First hole band in a continuum model of alternately twisted trilayer WSe₂ at 1.5°

Take a moiré period of 12.7 nm and a mass of 0.43 mₑ, rounded so that a wave p = (h, j), in reciprocal vectors 60° apart, costs 29|p|² = 29(h² + hj + j²) meV. Summing over g = (1, 0), (−1, 1), (0, −1), and with illustrative couplings, one valley's holes see −10 Σ cos(g·r + 50°) in layer 1, −20 Σ cos(g·r − 50°) in layer 2 and −10 Σ cos(g·r + 50°) in layer 3. Tunnelling out of layer 2 multiplies by −13 Σ exp(iq·r), over q = (−1/3, −1/3), (2/3, −1/3), (−1/3, 2/3). Bloch vector k has p = k + G + K in layers 1 and 3 and k + G − K in layer 2, with K = (1/3, 1/3). G is any reciprocal vector. With bands E₁(k) ≤ E₂(k) ≤ …, bound the first one's width W and the gap Δ = min E₂ − max E₁, and test whether the band is topological.

Bounds not marked as approximate are rounded outwards (lower ones down, upper ones up), scaled squared distances up and margins down. Percentages and bounds on W and Δ come from the printed numbers.

The potential is at least −38.6 and the tunnelling at most 55.2 in norm, so H ≥ 29|p|² − 93.8. Using that on the waves beyond a cutoff, in the Schur complement, gives a lower matrix to set against Ritz's. At Γ and ±K, combine each wave with its turns by 120°, which takes (1, 0) to (−1, 1), and by 240°, weighted by 1, ωᵐ and ω²ᵐ, with ω = exp(2πi/3). H conserves this rotation index m, and the waves with |p|² ≤ 1/3 give these small matrices:

k | m | layer: diagonal entry | size of coupling | lowest level ≤ | with more waves
Γ | 0 | 1: 29/3 − 10 cos 50° ≈ 3.239; 2: 29/3 − 20 cos 50° ≈ −3.189; 3: 29/3 − 10 cos 50° ≈ 3.239 | 26, 26 | −36.884 | [−50.228, −50.227]
Γ | 1 | 1: 29/3 − 10 cos 170° ≈ 19.515; 2: 29/3 − 20 cos 170° ≈ 29.363; 3: 29/3 − 10 cos 170° ≈ 19.515 | 13, 13 | 5.407 | [−20.762, −20.761]
Γ | 2 | 1: 29/3 − 10 cos 290° ≈ 6.2465; 2: 29/3 − 20 cos 290° ≈ 2.8263; 3: 29/3 − 10 cos 290° ≈ 6.2465 | 13, 13 | −13.927 | [−23.057, −23.056]
K | 0 | 1: 29/3 − 10 cos 50° ≈ 3.239; 2: 0; 3: 29/3 − 10 cos 50° ≈ 3.239 | 13√3, 13√3 | −30.265 | [−50.618, −50.617]
K | 1 | 1: 29/3 − 10 cos 290° ≈ 6.2465; 3: 29/3 − 10 cos 290° ≈ 6.2465 | 0 | 6.247 | [−19.401, −19.400]
K | 2 | 1: 29/3 − 10 cos 170° ≈ 19.515; 3: 29/3 − 10 cos 170° ≈ 19.515 | 0 | 19.515 | [−19.272, −19.271]
−K | 0 | 1: 0; 2: 29/3 − 20 cos 50° ≈ −3.189; 3: 0 | 13√3, 13√3 | −33.477 | [−50.577, −50.576]
−K | 1 | 2: 29/3 − 20 cos 290° ≈ 2.8263 | – | 2.827 | [−20.641, −20.640]
−K | 2 | 2: 29/3 − 20 cos 170° ≈ 29.363 | – | 29.363 | [−18.778, −18.777]

In the whole zone |k| ≤ 1/√3, and one lower matrix serves for all levels below −18 if the omitted waves lie higher:

waves | omitted waves at least | upper − lower for E₁ and E₂ at the corners
36 | 29(√(13/3) − 1/√3)² − 93.8 ≈ −28 | no bound
63 | 29(√(19/3) − 1/√3)² − 93.8 ≈ 15 | up to about 2.4
108 | 29(√(31/3) − 1/√3)² − 93.8 ≈ 108 | up to about 0.014
162 | 29(√(49/3) − 1/√3)² − 93.8 ≈ 254 | up to about 9.8×10⁻⁵

The rotations and a mirror with complex conjugation leave 1/6 of the zone, a triangle with corners Γ = (0, 0), K′ = (2/3, −1/3) and K = (1/3, 1/3) (K′ is equivalent to −K). Cut it into cells, and let μ ≤ E₁ be the lower matrix's least eigenvalue. For any point c, μ − 29|k − c|² is concave in k, so its least value at the corners bounds the whole cell. With rounded entries, four triangles give E₁ ≥ −52.359:

corners | μ there | c | 29 × squared distance to c | least difference
Γ, (1/3, −1/6), (1/6, 1/6) | −50.228, −50.429, −50.443 | (0.18, 0) | 0.940, 0.747, 0.747 | −51.190
(1/6, 1/6), (1/3, −1/6), K | −50.443, −50.429, −50.618 | (0.33, 0.09) | 0.581, 1.886, 1.741 | −52.359
(1/3, −1/6), (1/2, 0), K | −50.429, −50.557, −50.618 | (0.33, 0.09) | 1.886, 0.630, 1.741 | −52.359
(1/3, −1/6), K′, (1/2, 0) | −50.429, −50.577, −50.557 | (0.51, −0.17) | 0.889, 0.744, 0.792 | −51.349

From above, freeze each cell's lowest state at its centre. Its energy is convex in k, so the corners prove E₁ ≤ −48.463:

corners | frozen state's energy there
Γ, (1/3, −1/6), (1/6, 1/6) | −49.353, −49.577, −49.586
(1/6, 1/6), (1/3, −1/6), K | −50.175, −48.463, −48.828
(1/3, −1/6), (1/2, 0), K | −48.538, −50.306, −48.757
(1/3, −1/6), K′, (1/2, 0) | −49.669, −49.798, −49.745

E₂ is bounded from below like E₁, after adding to the lower matrix a large multiple of the projector on the centre's lowest state, which has rank one. Conversely, E₁ ≤ −50.61751 at K, E₁ ≥ −50.22703 at Γ and E₂ ≤ −23.05614 at Γ, so Δ ≤ 27.17089 and W ≥ 0.39048. The slack is the distance to that, as a share of it. Now bisect the worst cell repeatedly, each half keeping its parent's bound if that is better. Here the corner values and distances aren't rounded.

triangles, at most | min E₁ ≥ | max E₁ ≤ | min E₂ ≥ | W ≤ | slack | time
4 | −52.337 | −48.463 | −24.217 | 3.874 | 892% | 0.8 s
16 | −51.026 | −49.784 | −23.057 | 1.242 | 218% | 3.5 s
64 | −50.647 | −50.221 | −23.057 | 0.426 | 9.1% | 8.8 s
256 | −50.61753 | −50.22702 | −23.05660 | 0.39051 | 0.0077% | 31 s

So 0.39048 ≤ W ≤ 0.39051 and 27.17042 ≤ Δ ≤ 27.17089 meV. The band is isolated, with Δ/W ≥ 69, and has m = 0, 0 and 0 at Γ, K and −K. Up to sign, their sum is the Chern number modulo 3, so that is a multiple of 3, perhaps zero.

As the bias (half of which is added to layer 1, and half taken from the last layer) varies from its 0 meV, these are the lowest state's m and the least margin by which it lies below the next:

bias | Γ | K | −K
0 | 0, by 27 | 0, by 31 | 0, by 29
5 | 0, by 27 | 0, by 31 | 0, by 29
15 | 0, by 26 | 0, by 30 | 0, by 29
40 | 0, by 25 | 0, by 27 | 0, by 30
80 | 0, by 20 | 0, by 21 | 0, by 30